A contact force in a linear-plus-quadratic potential

(a) A particle on the line has H = −d²/dx² + (1/2)δ(x) + V with V = 2x² − |x|/4 (ħ²/2m = 1). Enclose its lowest energy E₀.
(b) As in (a), with H = −d²/dx² + 2δ(x) + V.
(c) As in (a), with H = −d²/dx² + 3δ(x) + V.

Bounds are rounded outwards (lower ones down, upper ones up). Gaps and percentages come from the rounded numbers as printed.

(a) The ground state is even, so work on x > 0. The energy is ∫(ψ′² + Vψ²) + (1/4)ψ(0)². Completing the square with any W gives ∫((ψ′ + Wψ)² + Uψ²), with U = V + W′ − W², plus a boundary term. The boundary term is (W(0) + 1/4)ψ(0)², so W(0) = −1/4 gives E₀ ≥ inf U.

With W = ax − 1/4, inf U is largest near a = 1.41. For W = 7x/5 − 1/4, U = 2x² − x/4 + 7/5 − (49x²/25 − 7x/10 + 1/16), and
  U − 4/3 = x²/25 + 9x/20 + 1/240 ≥ 0
so E₀ ≥ 4/3 > 1.333.

With W = ax/(x + 5) − 1/4, inf U is largest near a = 8.37. For W = 8x/(x + 5) − 1/4, U = 2x² − x/4 + 40/(x + 5)² − (31x − 5)²/(16(x + 5)²), and
  (x + 5)²(U − 22/15) = 2x⁴ + 79x³/4 − 3367x²/240 − 37x/24 + 85/48 = (x − 1/2)²(2x² + 87x/4 + 85/12) + 11x²/80 + 5x/48 ≥ 0
so E₀ ≥ 22/15 > 1.466.

Upper bound. In this form of the energy a trial state needs no condition at 0. Take ψ = (1 + 3x)φ with φ = e^(−2x), so that ψ′/φ = 1 − 6x. Averaging over the normalized φ², ⟨xⁿ⁺¹⟩/⟨xⁿ⟩ = (n + 1)/4, so ⟨x⟩ = 1/4, ⟨x²⟩ = 1/8, ⟨x³⟩ = 3/32 and ⟨x⁴⟩ = 3/32. Then
  norm = ⟨9x² + 6x + 1⟩ = 9/8 + 3/2 + 1 = 29/8
  kinetic = ⟨36x² − 12x + 1⟩ = 9/2 − 3 + 1 = 5/2
  potential = ⟨18x⁴ + 39x³/4 + x²/2 − x/4⟩ = 27/16 + 117/128 + 1/16 − 1/16 = 333/128
Also ψ(0)²/∫φ² = 4, so E₀ ≤ (5/2 + 333/128 + 1)/(29/8) = 781/464 < 1.684.

Take ψ = (1 + 3x + 7x²)φ with φ = e^(−3x), so that ψ′/φ = 5x − 21x². Averaging over the normalized φ², ⟨xⁿ⁺¹⟩/⟨xⁿ⟩ = (n + 1)/6, so ⟨x⟩ = 1/6, ⟨x²⟩ = 1/18, ⟨x³⟩ = 1/36, ⟨x⁴⟩ = 1/54, ⟨x⁵⟩ = 5/324 and ⟨x⁶⟩ = 5/324. Then
  norm = ⟨49x⁴ + 42x³ + 23x² + 6x + 1⟩ = 49/54 + 7/6 + 23/18 + 1 + 1 = 289/54
  kinetic = ⟨441x⁴ − 210x³ + 25x²⟩ = 49/6 − 35/6 + 25/18 = 67/18
  potential = ⟨98x⁶ + 287x⁵/4 + 71x⁴/2 + 25x³/4 + x²/2 − x/4⟩ = 245/162 + 1435/1296 + 71/108 + 25/144 + 1/36 − 1/24 = 2227/648
Also ψ(0)²/∫φ² = 6, so E₀ ≤ (67/18 + 2227/648 + 3/2)/(289/54) = 5611/3468 < 1.618.

So 1.466 ≤ E₀ ≤ 1.618, a gap of 9.5% of the zero-point energy (1.60). Numerically (uncertified) E₀ ≈ 1.5950. On the same scale the lower bounds 1.333 and 1.466 miss it by 16% and 8.1%, and the upper bounds 1.684 and 1.618 by 5.6% and 1.4%.

(b) The energy is ∫(ψ′² + Vψ²) + ψ(0)². The boundary term is (W(0) + 1)ψ(0)², so W(0) = −1 gives E₀ ≥ inf U.

With W = ax − 1, inf U is largest near a = 1.41. For W = 4x/3 − 1, U = 2x² − x/4 + 4/3 − (16x²/9 − 8x/3 + 1), and
  U − 1/3 = 2x²/9 + 29x/12 ≥ 0
so E₀ ≥ 1/3 > 0.33.

With W = ax/(x + 2) − 1, inf U is largest near a = 6.09. For W = 49x/(8(x + 2)) − 1, U = 2x² − x/4 + 49/(4(x + 2)²) − (41x − 16)²/(64(x + 2)²), and
  (x + 2)²(U − 97/48) = 2x⁴ + 31x³/4 − 4087x²/192 + 137x/12 + 1/6 = (x − 1)²(2x² + 47x/4 + 1/6) + 3x²/64 ≥ 0
so E₀ ≥ 97/48 > 2.02.

Upper bound. Take ψ = (1 + 4x)φ with φ = e^(−2x), so that ψ′/φ = 2 − 8x. Averaging over the normalized φ², ⟨xⁿ⁺¹⟩/⟨xⁿ⟩ = (n + 1)/4, so ⟨x⟩ = 1/4, ⟨x²⟩ = 1/8, ⟨x³⟩ = 3/32 and ⟨x⁴⟩ = 3/32. Then
  norm = ⟨16x² + 8x + 1⟩ = 2 + 2 + 1 = 5
  kinetic = ⟨64x² − 32x + 4⟩ = 8 − 8 + 4 = 4
  potential = ⟨32x⁴ + 12x³ − x/4⟩ = 3 + 9/8 − 1/16 = 65/16
Also ψ(0)²/∫φ² = 4, so E₀ ≤ (4 + 65/16 + 4)/5 = 193/80 < 2.42.

So 2.02 ≤ E₀ ≤ 2.42, a gap of 18% of the zero-point energy (2.26). Numerically (uncertified) E₀ ≈ 2.248. On the same scale the lower bounds 0.33 and 2.02 miss it by 85% and 10%, and the upper by 7.6%.

(c) The energy is ∫(ψ′² + Vψ²) + (3/2)ψ(0)². The boundary term is (W(0) + 3/2)ψ(0)², so W(0) = −3/2 gives E₀ ≥ inf U.

With W = ax − 3/2, inf U is largest near a = 1.41. For W = x − 3/2, U = 2x² − x/4 + 1 − (x² − 3x + 9/4), and
  U + 5/4 = x² + 11x/4 ≥ 0
so E₀ ≥ −5/4 = −1.25.

With W = ax/(x + 2) − 3/2, inf U is largest near a = 7.98. For W = 31x/(4(x + 2)) − 3/2, U = 2x² − x/4 + 31/(2(x + 2)²) − (25x − 12)²/(16(x + 2)²), and
  (x + 2)²(U − 13/8) = 2x⁴ + 31x³/4 − 539x²/16 + 30x = x(x − 3/2)²(2x + 40/3) + 5x³/12 + 29x²/16 ≥ 0
so E₀ ≥ 13/8 > 1.62.

Upper bound. Take ψ = (1 + 5x)φ with φ = e^(−2x), so that ψ′/φ = 3 − 10x. Averaging over the normalized φ², ⟨xⁿ⁺¹⟩/⟨xⁿ⟩ = (n + 1)/4, so ⟨x⟩ = 1/4, ⟨x²⟩ = 1/8, ⟨x³⟩ = 3/32 and ⟨x⁴⟩ = 3/32. Then
  norm = ⟨25x² + 10x + 1⟩ = 25/8 + 5/2 + 1 = 53/8
  kinetic = ⟨100x² − 60x + 9⟩ = 25/2 − 15 + 9 = 13/2
  potential = ⟨50x⁴ + 55x³/4 − x²/2 − x/4⟩ = 75/16 + 165/128 − 1/16 − 1/16 = 749/128
Also ψ(0)²/∫φ² = 4, so E₀ ≤ (13/2 + 749/128 + 6)/(53/8) = 2349/848 < 2.78.

So 1.62 ≤ E₀ ≤ 2.78, a gap of 45% of the zero-point energy (2.55). Numerically (uncertified) E₀ ≈ 2.540. On the same scale the lower bounds −1.25 and 1.62 miss it by 149% and 36%, and the upper by 9.4%.